A massless particle in a sum of two powers: local-energy bounds for a nonlocal operator

In the continuum in three dimensions (ħ = c = 1), H = |p| + V(r), where |p| = √(−∇²) and V = r³ + √r. Bound the lowest level E for ℓ = 0, ℓ = 1 and ℓ = 3. Gaps are relative to the kinetic energy.

Bounds are rounded outwards (lower ones down, upper ones up). Gaps come from the printed numbers.

Dividing out r^ℓ turns each sector into the radial problem in D = 3 + 2ℓ dimensions. The kernel of |p| is negative off the diagonal, so Barta's inequality survives: E ≥ inf L, with L = V + (|p|ψ)/ψ, for any positive ψ. Take ψ = z^h Q(z), with z = a²/(a² + r²), h = (D + 1)/2 and a polynomial Q. Since z^h is the Poisson kernel, |p| acts on it by a derivative in a, and further derivatives give |p|z^(h+j) = z^h Tⱼ(z)/a, with T₀ = 2hz − 1 and Tⱼ₊₁ = Tⱼ + [Tⱼ/2 − (1 − z)(hTⱼ + zTⱼ′)]/(h + j). For each number of terms, a is chosen anew and linear programs choose Q, which is rounded to integers, and interval arithmetic proves each infimum. The tables show L at a few radii, the Ritz upper bound from the same functions, and the gap between the two bounds.

For ℓ = 0, D = 3, and the recursion starts with T₀ = −1 + 4z, T₁ = −1/4 − 2z + 6z², T₂ = −1/8 − z/2 − 3z² + 8z³ and T₃ = −5/64 − z/4 − 3z²/4 − 4z³ + 10z⁴.
- a = 1 and Q = 1 give L = V + (−1 + 4z) ≥ 2.84, tightest at r ≈ 0.79. This ψ has ⟨|p|⟩ = 3/2 and ⟨V⟩ ≈ 2.5815.
- a = 1.2 and Q = 1 + 3z give L = V + (−35 − 40z + 360z²)/(24Q) ≥ 2.89, tightest at r ≈ 0.81.
- a = 1.5 and Q = 1 − 13z + 98z² give L = V + (−20 − 38z − 744z² + 1568z³)/(3Q) ≥ 2.96, tightest at r ≈ 0 and 0.89.
- a = 0.8 and Q = 1 + 27z − 47z² + 23z³ give L = V + (−1175 − 10320z + 91440z² − 149760z³ + 73600z⁴)/(256Q) ≥ 3.02, tightest at r ≈ 0.39 and 0.95.
- a = 1.2 and Q = 10 − 110z + 409z² − 410z³ + 80z⁴ + 47z⁵ give L ≥ 3.131, tightest at r ≈ 0, 0.55 and 1.1.
terms | L(0.12) | L(0.4) | L(0.8) | L(1.5) | L(4) | lower | upper | gap | lower bound's time
1 | 3.29 | 3.14 | 2.85 | 4.83 | 65.24 | 2.84 | 4.082 | 66% | 6 ms
2 | 3.27 | 3.18 | 2.89 | 4.68 | 64.80 | 2.89 | 3.216 | 17% | 0.1 s
3 | 3.28 | 3.26 | 2.99 | 4.09 | 53.58 | 2.96 | 3.181 | 12% | 0.2 s
4 | 3.73 | 3.02 | 3.08 | 4.26 | 63.14 | 3.02 | 3.186 | 8.8% | 0.2 s
6 | 3.387 | 3.173 | 3.149 | 3.293 | 64.84 | 3.131 | 3.1696 | 2.1% | 0.2 s
With up to eight terms Ritz reaches 3.1692, which leaves a gap of 2.0% of the kinetic energy, itself about 1.88.

For ℓ = 1, D = 5, and the recursion starts with T₀ = −1 + 6z, T₁ = −1/6 − 2z + 8z², T₂ = −1/16 − 3z/8 − 3z² + 10z³ and T₃ = −1/32 − 3z/20 − 3z²/5 − 4z³ + 12z⁴.
- a = 1.2 and Q = 1 give L = V + (−5 + 30z)/6 ≥ 4.03, tightest at r ≈ 0.83. This ψ has ⟨|p|⟩ = 25/12 and ⟨V⟩ ≈ 3.3635.
- a = 1.5 and Q = 1 − 30z + 507z² give L = V + (−443 − 1986z − 28176z² + 81120z³)/(24Q) ≥ 4.15, tightest at r ≈ 0.95.
- a = 1.5 and Q = 1 − 8z + 20z² − 8z³ give L = V + (−20 + 471z − 3576z² + 6960z³ − 2880z⁴)/(45Q) ≥ 4.22, tightest at r ≈ 1.0.
- a = 1.2 and Q = 57 − 627z + 2426z² − 3614z³ + 2371z⁴ − 570z⁵ give L ≥ 4.362, tightest at r ≈ 0.62 and 1.1.
- With two terms the search removed under 15% of the error, so no bound is listed.
terms | L(0.15) | L(0.5) | L(1) | L(2) | L(5) | lower | upper | gap | lower bound's time
1 | 4.48 | 4.26 | 4.12 | 9.90 | 126.7 | 4.03 | 5.447 | 52% | 5 ms
3 | 4.72 | 4.52 | 4.16 | 8.65 | 111.4 | 4.15 | 4.403 | 9.3% | 0.2 s
4 | 4.58 | 4.52 | 4.23 | 6.95 | 127.2 | 4.22 | 4.395 | 6.4% | 0.2 s
6 | 4.639 | 4.381 | 4.367 | 4.523 | 127.4 | 4.362 | 4.3833 | 0.78% | 0.4 s
With up to eight terms Ritz reaches 4.3822, which leaves a gap of 0.74% of the kinetic energy, itself about 2.73.

For ℓ = 3, D = 9, and the recursion starts with T₀ = −1 + 10z, T₁ = −1/10 − 2z + 12z², T₂ = −1/40 − z/4 − 3z² + 14z³ and T₃ = −1/112 − z/14 − 3z²/7 − 4z³ + 16z⁴.
- a = 1.2 and Q = 1 give L = V + (−5 + 50z)/6 ≥ 6.06, tightest at r ≈ 1.1. This ψ has ⟨|p|⟩ = 15/4 and ⟨V⟩ ≈ 3.0943.
- a = 2 and Q = 14 − 48z + 43z² give L = V + (−411 + 9010z − 28200z² + 24080z³)/(80Q) ≥ 6.22, tightest at r ≈ 0 and 1.5.
- a = 2 and Q = 4 + 2z − 55z² + 73z³ give L = V + (−1947 + 24940z + 88320z² − 594720z³ + 654080z⁴)/(1120Q) ≥ 6.349, tightest at r ≈ 0 and 1.1.
- a = 1.5 and Q = 151 − 672z − 533z² + 6244z³ − 8504z⁴ + 3456z⁵ give L ≥ 6.4084, tightest at r ≈ 0.70 and 1.1.
- With two terms the search removed under 15% of the error, so no bound is listed.
terms | L(0.2) | L(0.6) | L(1.2) | L(2.5) | L(6) | lower | upper | gap | lower bound's time
1 | 7.73 | 6.82 | 6.16 | 17.93 | 217.9 | 6.06 | 6.845 | 19% | 4 ms
3 | 6.59 | 6.50 | 6.28 | 18.87 | 218.8 | 6.22 | 6.641 | 10% | 0.1 s
4 | 6.714 | 6.568 | 6.374 | 18.48 | 218.7 | 6.349 | 6.4348 | 2.0% | 0.2 s
6 | 6.968 | 6.4216 | 6.4098 | 17.96 | 218.6 | 6.4084 | 6.4225 | 0.34% | 0.3 s
With up to eight terms Ritz reaches 6.4217, which leaves a gap of 0.32% of the kinetic energy, itself about 4.19.

The step from ℓ = 0 to ℓ = 1 is between 1.192 and 1.252.